Ten quantum particles joined as a tree with four leaves: bounds from springs

Ten distinguishable particles of mass 1 move in the two-dimensional continuum at zero total momentum. They are bonded along 1–2, 1–3, 1–5, 2–7, 2–10, 3–4, 5–6, 7–8, 8–9, and H = Σpᵢ²/2mᵢ + Σ_bonds v(r), with ħ = 1. Bound the ground-state energy E for v = −1/r and v = r⁴.

Bounds are rounded outwards (lower ones down, upper ones up), and the constants in their formulas in the safe direction. Percentages come from the printed numbers.

If the kinetic energy is at least Σap², with each p conjugate to its bond, then E is at least the sum of the lowest levels e(a) of ap² + v. The naive split divides each particle's 1/2m equally among its bonds. Any springs kr²/2 on the bonds give a split that wastes nothing: if their ground state has ⟨r²⟩ = D on a bond, then a = kD²/2 and p = Σₗ⟨rₗ·r⟩pₗ/⟨r²⟩ (optimized Hall–Post). In the tables D, a and e are rounded down in turn, and sums count each bond of a row. For k = 1 the normal modes' z = ω² solve (z² − 3z + 1)(z² − 5z + 5)(z⁵ − 10z⁴ + 33z³ − 42z² + 18z − 2) = 0, and are 0.170, 0.382, 0.508, 1.38, 1.70, 2.62, 2.88, 3.62, 4.75, so Σω = ΣD ≈ 11.62.
bonds | naive a | D | a
1–2 | 1/6 + 1/6 = 1/3 | 1.19455 | 0.71347
1–3, 1–5 | 1/6 + 1/4 = 5/12 | 1.25093 | 0.78241
2–7 | 1/6 + 1/4 = 5/12 | 1.24148 | 0.77063
2–10 | 1/6 + 1/2 = 2/3 | 1.32305 | 0.87523
3–4, 5–6 | 1/4 + 1/2 = 3/4 | 1.35452 | 0.91736
7–8 | 1/4 + 1/4 = 1/2 | 1.28884 | 0.83055
8–9 | 1/4 + 1/2 = 3/4 | 1.35746 | 0.92134

For v = −1/r, scaling gives e(a) = −1/a. The best springs obey k ∝ 1/D^(3/2), solved by iteration (0.1 s) and rounded.
bond | naive e | e at k = 1 | tuned k | D | a | e
1–2 | −3.0000 | −1.4017 | 1 | 1.2207 | 0.7450 | −1.3423
1–3 (×2) | −2.4000 | −1.2782 | 0.83 | 1.3810 | 0.7914 | −1.2636
2–7 | −2.4000 | −1.2977 | 0.86 | 1.3480 | 0.7813 | −1.2800
2–10 | −1.5000 | −1.1426 | 0.66 | 1.6092 | 0.8545 | −1.1703
3–4 (×2) | −1.3334 | −1.0901 | 0.57 | 1.7747 | 0.8976 | −1.1141
7–8 | −2.0000 | −1.2041 | 0.72 | 1.5187 | 0.8303 | −1.2044
8–9 | −1.3334 | −1.0854 | 0.55 | 1.8166 | 0.9075 | −1.1020
Summing over bonds gives E ≥ −17.7002 (naive), −10.8681 (k = 1) and −10.8544 (tuned k). Parabolas α + 0.303 kr²/2 that touch v lie above it, so envelope theory gives Σα + Σω ≤ −8.1355 + 9.8507 × √0.303, and E ≤ −2.7131. A Gaussian with variances sD has ⟨H⟩ ≤ 2.4627/s − 9.1631/√s, so E ≤ −8.5234 at s = 0.289. Write it as exp(−ρ²/4s). Any function of this hyperradius ρ sees at most −0.54727∇² − 37.229/ρ in 18 dimensions, the operator that reproduces those terms, so E ≤ −8.7632. On a tree, a product of two-body ground states has no cross terms, so E ≤ 9 e(1) ≤ −9.0000.
Thus −10.8544 ≤ E ≤ −9.0000. Relative to the best upper bound, the three splits fall short by 97%, 21% and 21%, and the envelope misses by 70%. Tuning the springs closes under 1% of the gap left at k = 1.

For v = r⁴, scaling gives e(a) ≥ 2.34482 a^(2/3). The best springs obey k ∝ D, solved by iteration (0.09 s) and rounded.
bond | naive e | e at k = 1 | tuned k | D | a | e
1–2 | 1.127 | 1.87223 | 0.92 | 1.24093 | 0.70835 | 1.86326
1–3 (×2) | 1.308 | 1.99097 | 0.95 | 1.28254 | 0.78133 | 1.98914
2–7 | 1.308 | 1.97094 | 0.94 | 1.27878 | 0.76858 | 1.96744
2–10 | 1.789 | 2.14547 | 0.98 | 1.33881 | 0.87828 | 2.15046
3–4 (×2) | 1.935 | 2.21378 | 1 | 1.35636 | 0.91985 | 2.21779
7–8 | 1.477 | 2.07182 | 0.97 | 1.30908 | 0.83113 | 2.07279
8–9 | 1.935 | 2.22018 | 1 | 1.35857 | 0.92285 | 2.22261
Summing over bonds gives E ≥ 14.122 (naive), 18.69014 (k = 1) and 18.69042 (tuned k). Parabolas α + 3.09 kr²/2 that touch v lie below it, so envelope theory gives Σα + Σω ≥ −5.035 + 11.433 × √3.09, and E ≥ 15.062. A Gaussian with variances sD has ⟨H⟩ ≤ 2.8585/s + 123.98 s², so E ≤ 18.981 at s = 0.226. Functions of its hyperradius see at most −0.63523∇² + 0.34439 ρ⁴ in 18 dimensions, so E ≤ 18.919. On a tree, a product of two-body ground states has no cross terms, so E ≤ 9 e(1) ≤ 21.104, as e(1) ≤ 2.34483.
Thus 18.69042 ≤ E ≤ 18.919. Relative to the best upper bound, the three splits fall short by 25%, 1.2% and 1.2%, and the envelope misses by 20%. Tuning the springs closes under 1% of the gap left at k = 1.